Gap of a valence-bond solid of spins 3/2 and 2

An infinite chain repeats the sites A, B, C, D, E, of spins 3/2, 3/2, 2, 2, 2. H = Σhᵢ has 3P(3) on AB, P(5/2) + 2P(7/2) on BC, 3P(3) + P(4) on CD, 2P(3) + P(4) on DE and 3P(5/2) + 2P(7/2) on EA, where P(J) projects two neighbours on total spin J. Bound the bulk gap Δ.

All bounds are rounded outwards (lower ones down, upper ones up). The percentage width comes from the printed bounds, as does the percentage after “at least”, which is rounded down.

The ground state Ω has n = 1, 2, 2, 2, 2 spin-½ singlets on AB, BC, CD, DE, EA, which caps J at 2, 3/2, 2, 2, 3/2, and is unique by the AKLT argument. With x = Sᵢ·Sᵢ₊₁:
AB: J = 0, 1, 2, 3 has x = −15/4, −11/4, −3/4, 9/4, so h = (4x + 15)(4x + 11)(4x + 3)/1920
BC: J = 1/2, 3/2, 5/2, 7/2 has x = −9/2, −3, −1/2, 3, so h = −(2x + 9)(x + 3)(5x − 29)/630
CD: J = 0, 1, 2, 3, 4 has x = −6, −5, −3, 0, 4, so h = −(x + 6)(x + 5)(x + 3)(5x − 21)/630
DE: J = 0, 1, 2, 3, 4 has x = −6, −5, −3, 0, 4, so h = −(x + 6)(x + 5)(x + 3)(13x − 56)/2520
EA: J = 1/2, 3/2, 5/2, 7/2 has x = −9/2, −3, −1/2, 3, so h = −(2x + 9)(x + 3)(23x − 83)/630

Upper bounds. The single mode ΣuᵢSᵢᶻΩ is orthogonal to Ω. Sᵢᶻ raises a bond's total spin J by at most 1, so the bond costs K|uᵢ − uᵢ₊₁|², with K the product of the top J's probability, the mean squared matrix element and the first penalty. Correlations are ⟨SᵢᶻSⱼᶻ⟩ = (Sᵢ+1)(Sⱼ+1)/3 times −n/(n+2) for each bond between.
bond | J: probability | squared element | K | −n/(n+2)
AB | 0: 1/6, 1: 5/12, 2: 5/12 | 2 → 3: 7/20 | 7/16 | −1/3
BC | 1/2: 1/2, 3/2: 1/2 | 3/2 → 5/2: 7/10 | 7/20 | −1/2
CD | 0: 1/5, 1: 9/20, 2: 7/20 | 2 → 3: 4/5 | 21/25 | −1/2
DE | 0: 1/5, 1: 9/20, 2: 7/20 | 2 → 3: 4/5 | 14/25 | −1/2
EA | 1/2: 1/2, 3/2: 1/2 | 3/2 → 5/2: 7/10 | 21/20 | −1/2
For uᵢ = (−1)ⁱ a cell has energy 259/20 and squared norm 1473/47, so Δ ≤ 0.414. Multiplying uᵢ by 2, −5, −3, 0, −4 on A, B, C, D, E changes these to 18823/400 and 78899/564, so Δ ≤ 0.337. Optimizing a plane wave that alters Ω's matrix-product tensors on 1, 2, 3 sites (25, 107, 425 parameters, 0.6 s) gives Δ ≤ 0.336, 0.284, 0.277 at a phase per cell of π. On 2 sites, waves with Sᶻ = 0, 1, 2 give 0.284, 0.284, 0.770.

On three sites the penalized spins of the two bonds overlap by 6j symbols. The lowest sectors of h₁ + h₂ with several states in which both bonds can be penalized:
sites | total spin | bond spins | overlaps | least nonzero level
ABC | 1 | 3 × 5/2 | [[√2/10]] | 50E² − 200E + 147 = 0, E = (20 − √106)/10
ABC | 2 | 3 × 5/2,7/2 | [[3√21/35,√7/35]] | 175E³ − 1050E² + 1838E − 882 = 0, E = 0.7880
ABC | 3 | 3 × 5/2,7/2 | [[9√7/35,√70/35]] | 175E³ − 1050E² + 1622E − 504 = 0, E = 0.4140
BCD | 3/2 | 5/2,7/2 × 3 | [[3√21/35], [√7/35]] | 175E³ − 1050E² + 1838E − 882 = 0, E = 0.7880
BCD | 5/2 | 5/2,7/2 × 3,4 | [[13√14/70,3√30/70], [3√42/70,√10/70]] | 6125E⁴ − 42875E³ + 92055E² − 70050E + 14112 = 0, E = 0.3109
BCD | 7/2 | 5/2,7/2 × 3,4 | [[2√105/35,4/7], [√70/14,√6/14]] | 245E³ − 1715E² + 3293E − 1899 = 0, E = 1.175
CDE | 2 | 3,4 × 3,4 | [[1/2,3√7/70], [3√7/70,1/70]] | 61250E⁴ − 428750E³ + 945425E² − 844050E + 266112 = 0, E = 0.8840
CDE | 3 | 3,4 × 3,4 | [[7/10,√21/14], [√21/14,1/14]] | 2450E⁴ − 17150E³ + 33122E² − 22719E + 4320 = 0, E = 0.3059
CDE | 4 | 3,4 × 3,4 | [[1/2,√77/14], [√77/14,3/14]] | 98E³ − 686E² + 1322E − 695 = 0, E = 0.8687
DEA | 3/2 | 3 × 5/2,7/2 | [[3√21/35,√7/35]] | 175E³ − 1225E² + 2634E − 1764 = 0, E = 1.388
DEA | 5/2 | 3,4 × 5/2,7/2 | [[13√14/70,3√42/70], [3√30/70,√10/70]] | 12250E⁴ − 98000E³ + 240405E² − 213060E + 56448 = 0, E = 0.4666
DEA | 7/2 | 3,4 × 5/2,7/2 | [[2√105/35,√70/14], [4/7,√6/14]] | 245E³ − 1960E² + 4526E − 2913 = 0, E = 1.082
EAB | 2 | 5/2,7/2 × 3 | [[3√21/35], [√7/35]] | 175E³ − 1400E² + 3426E − 2646 = 0, E = 1.751
EAB | 3 | 5/2,7/2 × 3 | [[9√7/35], [√70/35]] | 175E³ − 1400E² + 2886E − 1512 = 0, E = 0.8099
EAB | 4 | 5/2,7/2 × 3 | [[√35/7], [√14/7]] | 7E² − 56E + 90 = 0, E = (28 − √154)/7
Over all sectors, listed or not, the nonzero levels are at least 0.414 on ABC; 0.3109 on BCD; 0.3059 on CDE; 0.4665 on DEA; 0.8098 on EAB. As H² ≥ Σ(hᵢ + hᵢ₊₁)² − Σhᵢ², and h² is at most its largest weight times h, H² ≥ γH holds with γ, set by CD, equal to 0.3109 + 0.3059 − 3, which is not positive.

Lower bounds. Let εₘ be the least nonzero level of m consecutive terms with open ends. Terms more than 1 apart commute, so their products are ≥ 0, and ‖h‖ ≤ 3. Squaring the block and adding its translates, as Knabe did, then gives Δ ≥ (mεₘ − 3)/(m − 1), which no length below makes positive. More flexibly, a semidefinite program makes Σᵢⱼhᵢhⱼ/(m − |i − j|) − γΣhᵢ/m + Y⊗1 − 1⊗Y ≥ 0 on the block, where Y acts on the excited states of m − 1 terms, within each total spin. Over all translates Y cancels and only distant products are missing, so H² ≥ γH and Δ ≥ γ.
m | largest matrix | εₘ ≥ | its total spin and sites | unknowns in Y | γ | seconds
2 | 5 | 0.3059 | 3, CDE | 9 | fails (≈ −1.1) | 0.06
3 | 15 | 0.2958 | 3/2, BCDE | 125 | 0.0627 | 0.3
4 | 52 | 0.2854 | 3, ABCDE | 1737 | 0.249 | 3
5 | 216 | 0.2963 | 3/2, ABCDEA | – | not run | 0.6

What mattered at m = 4. Each version of that inequality is limited by a worst block state (uncertified), whose products at distance 0, 1, … add up to about the best γ, in units of its energy. With Y = 0 it has 18, 53, 21, 8% of its energy on successive terms, whereas Y forces equal shares, on average over where the block starts.
version | % of its energy in the leading parts of h | products by distance | γ
Y = 0 | DE(3): 47, EA(5/2): 19, CD(3): 17, AB(3): 8, the rest: 9 | 2.372, −2.840, 0.310, 0.007 | none
no products beyond distance 1 | DE(3): 28, BC(5/2): 22, CD(3): 17, EA(5/2): 14, the rest: 19 | 2.144, −2.405 | none
full | BC(5/2): 41, DE(3): 22, CD(3): 17, EA(5/2): 8, the rest: 12 | 1.888, −1.875, 0.225, 0.013 | 0.249

So 0.249 ≤ Δ ≤ 0.277, a width of 10% of the upper bound. The bound from the best explicit u above is too high by at least 21%.